Single positivity conditions for spinless fermions on an infinite decorated chain of three sites per cell

The c are fermion operators, and n = c†c. The number of particles is free. H is the sum of h over all shifts of the site numbers by multiples of 3. Enclose the ground-state energy per cell, e₀, for
  h = −4n₁ − 4n₂ − 4n₃ + 4n₁n₂ + 4n₁n₃ + 4n₁n₄ + 4n₁n₅ + 4n₂n₃ − (c†₁c₂ + c†₁c₃ − c†₁c₄ + c†₁c₅ + c†₂c₃ + h.c.)

Bounds are rounded outwards (lower ones down, upper ones up). Percentages come from the rounded numbers as printed.

H is unchanged by complex conjugation and shifts. Average the ground state over the group that these generate, and write ≃ between operators that then have equal means. Then h ≃ −4n₁ − 4n₂ − 4n₃ − 2c†₁c₂ − 2c†₁c₃ + 2c†₁c₄ − 2c†₁c₅ − 2c†₂c₃ + 4n₁n₂ + 4n₁n₃ + 4n₁n₄ + 4n₁n₅ + 4n₂n₃. The aim is to write this as a constant plus positive multiples of operators P with ⟨P⟩ ≥ 0. Below, |A|² is A†A. The standard conditions D, Q and G are A†A for A made of cc, c†c† and c†c, while T1 and T2 are A†A + AA† for ccc and c†cc.

With inequalities on single sites and bonds, the operators are
  P₁ = n₁n₂ (D)
  P₂ = |n₁(1 − n₂) − c†₁c₂|² = n₁ + n₂ − 2n₁n₂ − (c†₁c₂ + h.c.) ≃ n₁ + n₂ − 2c†₁c₂ − 2n₁n₂
  P₃ = n₁n₃ (D)
  P₄ = |n₁(1 − n₃) − c†₁c₃|² = n₁ + n₃ − 2n₁n₃ − (c†₁c₃ + h.c.) ≃ n₁ + n₃ − 2c†₁c₃ − 2n₁n₃
  P₅ = n₁n₄ (D)
  P₆ = (1 − n₁)(1 − n₄) = 1 − n₁ − n₄ + n₁n₄ ≃ 1 − 2n₁ + n₁n₄ (Q)
  P₇ = |n₁(1 − n₄) + c†₁c₄|² = n₁ + n₄ − 2n₁n₄ + (c†₁c₄ + h.c.) ≃ 2n₁ + 2c†₁c₄ − 2n₁n₄
  P₈ = n₁n₅ (D)
  P₉ = (1 − n₁)(1 − n₅) = 1 − n₁ − n₅ + n₁n₅ ≃ 1 − n₁ − n₂ + n₁n₅ (Q)
  P₁₀ = |n₁(1 − n₅) − c†₁c₅|² = n₁ + n₅ − 2n₁n₅ − (c†₁c₅ + h.c.) ≃ n₁ + n₂ − 2c†₁c₅ − 2n₁n₅
  P₁₁ = (1 − n₂)(1 − n₃) = 1 − n₂ − n₃ + n₂n₃ (Q)
  P₁₂ = |n₂(1 − n₃) − c†₂c₃|² = n₂ + n₃ − 2n₂n₃ − (c†₂c₃ + h.c.) ≃ n₂ + n₃ − 2c†₂c₃ − 2n₂n₃
Then h ≃ 6P₁ + P₂ + 6P₃ + P₄ + 2P₅ + 4P₆ + P₇ + 5P₈ + P₉ + P₁₀ + 6P₁₁ + P₁₂ − 11, so e₀ ≥ −11.

Allowing triangles too, the new operators are
  P₁₃ = n₂n₃ (D)
  P₁₄ = |c†₁ + c†₂ + c†₃|² = 3 − n₁ − n₂ − n₃ − (c†₁c₂ + c†₁c₃ + c†₂c₃ + h.c.) ≃ 3 − n₁ − n₂ − n₃ − 2c†₁c₂ − 2c†₁c₃ − 2c†₂c₃
  P₁₅ = |c₁ + c₂ − c₃|² = n₁ + n₂ + n₃ + (c†₁c₂ − c†₁c₃ − c†₂c₃ + h.c.) ≃ n₁ + n₂ + n₃ + 2c†₁c₂ − 2c†₁c₃ − 2c†₂c₃
  P₁₆ = n₁n₂n₃ + (1 − n₁)(1 − n₂)(1 − n₃) = 1 − n₁ − n₂ − n₃ + n₁n₂ + n₁n₃ + n₂n₃ (T1)
  P₁₇ = |c₁ + c₄ − c₅|² = n₁ + n₄ + n₅ + (c†₁c₄ − c†₁c₅ − c†₄c₅ + h.c.) ≃ 2n₁ + n₂ − 2c†₁c₂ + 2c†₁c₄ − 2c†₁c₅
  P₁₈ = |c†₁ − c†₄ + c†₅|² = 3 − n₁ − n₄ − n₅ + (c†₁c₄ − c†₁c₅ + c†₄c₅ + h.c.) ≃ 3 − 2n₁ − n₂ + 2c†₁c₂ + 2c†₁c₄ − 2c†₁c₅
  P₁₉ = n₁n₄n₅ + (1 − n₁)(1 − n₄)(1 − n₅) = 1 − n₁ − n₄ − n₅ + n₁n₄ + n₁n₅ + n₄n₅ ≃ 1 − 2n₁ − n₂ + n₁n₂ + n₁n₄ + n₁n₅ (T1)
Then 4h ≃ 2P₃ + 14P₅ + 14P₈ + 2P₁₃ + 3P₁₄ + P₁₅ + 14P₁₆ + 3P₁₇ + P₁₈ + 2P₁₉ − 28, so e₀ ≥ −7.

Allowing sums of pairs on triangles too, the new operators are
  P₂₀ = |2c₁ + c₄ − c₅|² = 4n₁ + n₄ + n₅ + (2c†₁c₄ − 2c†₁c₅ − c†₄c₅ + h.c.) ≃ 5n₁ + n₂ − 2c†₁c₂ + 4c†₁c₄ − 4c†₁c₅
  P₂₁ = |c†₁c†₂ + c†₁c†₃ − c†₂c†₃|² = 3 − 2n₁ − 2n₂ − 2n₃ + n₁n₂ + n₁n₃ + n₂n₃ + (c†₁c₂ − c†₁c₃ − c†₂c₃ + n₁c†₂c₃ + n₂c†₁c₃ − n₃c†₁c₂ + h.c.) ≃ 3 − 2n₁ − 2n₂ − 2n₃ + 2c†₁c₂ − 2c†₁c₃ − 2c†₂c₃ + n₁n₂ + n₁n₃ + n₂n₃ + 2n₁c†₂c₃ + 2n₂c†₁c₃ − 2n₃c†₁c₂ (Q)
  P₂₂ = |c₂c₁ + c₃c₁ + 2c₃c₂|² = n₁n₂ + n₁n₃ + 4n₂n₃ + (n₁c†₂c₃ − 2n₂c†₁c₃ + 2n₃c†₁c₂ + h.c.) ≃ n₁n₂ + n₁n₃ + 4n₂n₃ + 2n₁c†₂c₃ − 4n₂c†₁c₃ + 4n₃c†₁c₂ (D)
  P₂₃ = |c₂c₁ − c₃c₁ + c₃c₂|² = n₁n₂ + n₁n₃ + n₂n₃ − (n₁c†₂c₃ + n₂c†₁c₃ + n₃c†₁c₂ + h.c.) ≃ n₁n₂ + n₁n₃ + n₂n₃ − 2n₁c†₂c₃ − 2n₂c†₁c₃ − 2n₃c†₁c₂ (D)
  P₂₄ = |c†₁c†₂ − c†₁c†₃ − 2c†₂c†₃|² = 6 − 2n₁ − 5n₂ − 5n₃ + n₁n₂ + n₁n₃ + 4n₂n₃ − (2c†₁c₂ + 2c†₁c₃ − c†₂c₃ + n₁c†₂c₃ − 2n₂c†₁c₃ − 2n₃c†₁c₂ + h.c.) ≃ 6 − 2n₁ − 5n₂ − 5n₃ − 4c†₁c₂ − 4c†₁c₃ + 2c†₂c₃ + n₁n₂ + n₁n₃ + 4n₂n₃ − 2n₁c†₂c₃ + 4n₂c†₁c₃ + 4n₃c†₁c₂ (Q)
  P₂₅ = |c†₁c†₂ + 2c†₁c†₃ + c†₂c†₃|² = 6 − 5n₁ − 2n₂ − 5n₃ + n₁n₂ + 4n₁n₃ + n₂n₃ − (2c†₁c₂ − c†₁c₃ + 2c†₂c₃ − 2n₁c†₂c₃ + n₂c†₁c₃ − 2n₃c†₁c₂ + h.c.) ≃ 6 − 5n₁ − 2n₂ − 5n₃ − 4c†₁c₂ + 2c†₁c₃ − 4c†₂c₃ + n₁n₂ + 4n₁n₃ + n₂n₃ + 4n₁c†₂c₃ − 2n₂c†₁c₃ + 4n₃c†₁c₂ (Q)
  P₂₆ = |c₂c₁ − 2c₃c₁ + c₃c₂|² = n₁n₂ + 4n₁n₃ + n₂n₃ − (2n₁c†₂c₃ + n₂c†₁c₃ + 2n₃c†₁c₂ + h.c.) ≃ n₁n₂ + 4n₁n₃ + n₂n₃ − 4n₁c†₂c₃ − 2n₂c†₁c₃ − 4n₃c†₁c₂ (D)
  P₂₇ = |c₂c₁ − 2c₃c₁ − c₃c₂|² = n₁n₂ + 4n₁n₃ + n₂n₃ − (2n₁c†₂c₃ − n₂c†₁c₃ − 2n₃c†₁c₂ + h.c.) ≃ n₁n₂ + 4n₁n₃ + n₂n₃ − 4n₁c†₂c₃ + 2n₂c†₁c₃ + 4n₃c†₁c₂ (D)
  P₂₈ = |2c†₁c†₂ + c†₁c†₃ − 2c†₂c†₃|² = 9 − 5n₁ − 8n₂ − 5n₃ + 4n₁n₂ + n₁n₃ + 4n₂n₃ + (2c†₁c₂ − 4c†₁c₃ − 2c†₂c₃ + 2n₁c†₂c₃ + 4n₂c†₁c₃ − 2n₃c†₁c₂ + h.c.) ≃ 9 − 5n₁ − 8n₂ − 5n₃ + 4c†₁c₂ − 8c†₁c₃ − 4c†₂c₃ + 4n₁n₂ + n₁n₃ + 4n₂n₃ + 4n₁c†₂c₃ + 8n₂c†₁c₃ − 4n₃c†₁c₂ (Q)
  P₂₉ = |2c₂c₁ − 2c₃c₁ + c₃c₂|² = 4n₁n₂ + 4n₁n₃ + n₂n₃ − (4n₁c†₂c₃ + 2n₂c†₁c₃ + 2n₃c†₁c₂ + h.c.) ≃ 4n₁n₂ + 4n₁n₃ + n₂n₃ − 8n₁c†₂c₃ − 4n₂c†₁c₃ − 4n₃c†₁c₂ (D)
  P₃₀ = |c†₁c†₄ + c†₁c†₅ − c†₄c†₅|² = 3 − 2n₁ − 2n₄ − 2n₅ + n₁n₄ + n₁n₅ + n₄n₅ + (c†₁c₄ − c†₁c₅ − c†₄c₅ + n₁c†₄c₅ + n₄c†₁c₅ − n₅c†₁c₄ + h.c.) ≃ 3 − 4n₁ − 2n₂ − 2c†₁c₂ + 2c†₁c₄ − 2c†₁c₅ + n₁n₂ + n₁n₄ + n₁n₅ + 2n₁c†₄c₅ + 2n₄c†₁c₅ − 2n₅c†₁c₄ (Q)
  P₃₁ = |2c₄c₁ + 2c₅c₁ + c₅c₄|² = 4n₁n₄ + 4n₁n₅ + n₄n₅ + (4n₁c†₄c₅ − 2n₄c†₁c₅ + 2n₅c†₁c₄ + h.c.) ≃ n₁n₂ + 4n₁n₄ + 4n₁n₅ + 8n₁c†₄c₅ − 4n₄c†₁c₅ + 4n₅c†₁c₄ (D)
  P₃₂ = |2c₄c₁ − 2c₅c₁ + c₅c₄|² = 4n₁n₄ + 4n₁n₅ + n₄n₅ − (4n₁c†₄c₅ + 2n₄c†₁c₅ + 2n₅c†₁c₄ + h.c.) ≃ n₁n₂ + 4n₁n₄ + 4n₁n₅ − 8n₁c†₄c₅ − 4n₄c†₁c₅ − 4n₅c†₁c₄ (D)
  P₃₃ = |2c₄c₁ − 2c₅c₁ − c₅c₄|² = 4n₁n₄ + 4n₁n₅ + n₄n₅ − (4n₁c†₄c₅ − 2n₄c†₁c₅ − 2n₅c†₁c₄ + h.c.) ≃ n₁n₂ + 4n₁n₄ + 4n₁n₅ − 8n₁c†₄c₅ + 4n₄c†₁c₅ + 4n₅c†₁c₄ (D)
Then 56h ≃ 80P₅ + 80P₈ + 30P₁₆ + 22P₁₇ + 5P₂₀ + 27P₂₁ + 11P₂₂ + 37P₂₃ + 9P₂₄ + 13P₂₅ + 2P₂₆ + 9P₂₇ + 6P₂₈ + 2P₂₉ + 24P₃₀ + 12P₃₁ + 9P₃₂ + 9P₃₃ − 369, so e₀ ≥ −369/56 ≥ −6.5893.

For an upper bound, take the state (unnormalized; a ket lists its sites' occupations, and its own creation operators stand in the order of those sites), repeated every three sites:
  2|100⟩ + 3|010⟩ + 4|001⟩ on sites 1, 2 and 3, with ⟨c†₁c₂⟩ = 6/29, ⟨c†₁c₃⟩ = 8/29, ⟨c†₂c₃⟩ = 12/29, ⟨n₁n₂⟩ = ⟨n₁n₃⟩ = ⟨n₂n₃⟩ = 0, ⟨n₁⟩ = 4/29, ⟨n₂⟩ = 9/29, ⟨n₃⟩ = 16/29
The blocks are created one after another. Between two of them, hopping has mean 0, and densities are independent. This gives −2·(6/29) − 2·(8/29) − 2·(12/29) = −52/29 from the hopping, 4·(4/29)·(4/29) + 4·(4/29)·(9/29) = 208/841 from the interaction and −4·(4/29) − 4·(9/29) − 4·(16/29) = −4 from the site terms. So ⟨h⟩ = −4664/841 ≤ −5.5457.

Hence −6.5893 ≤ e₀ ≤ −5.5457, a gap of 58% of the energy that the trial state gains by hopping (1.793). A ring of 12 sites gives −5.703 (uncertified).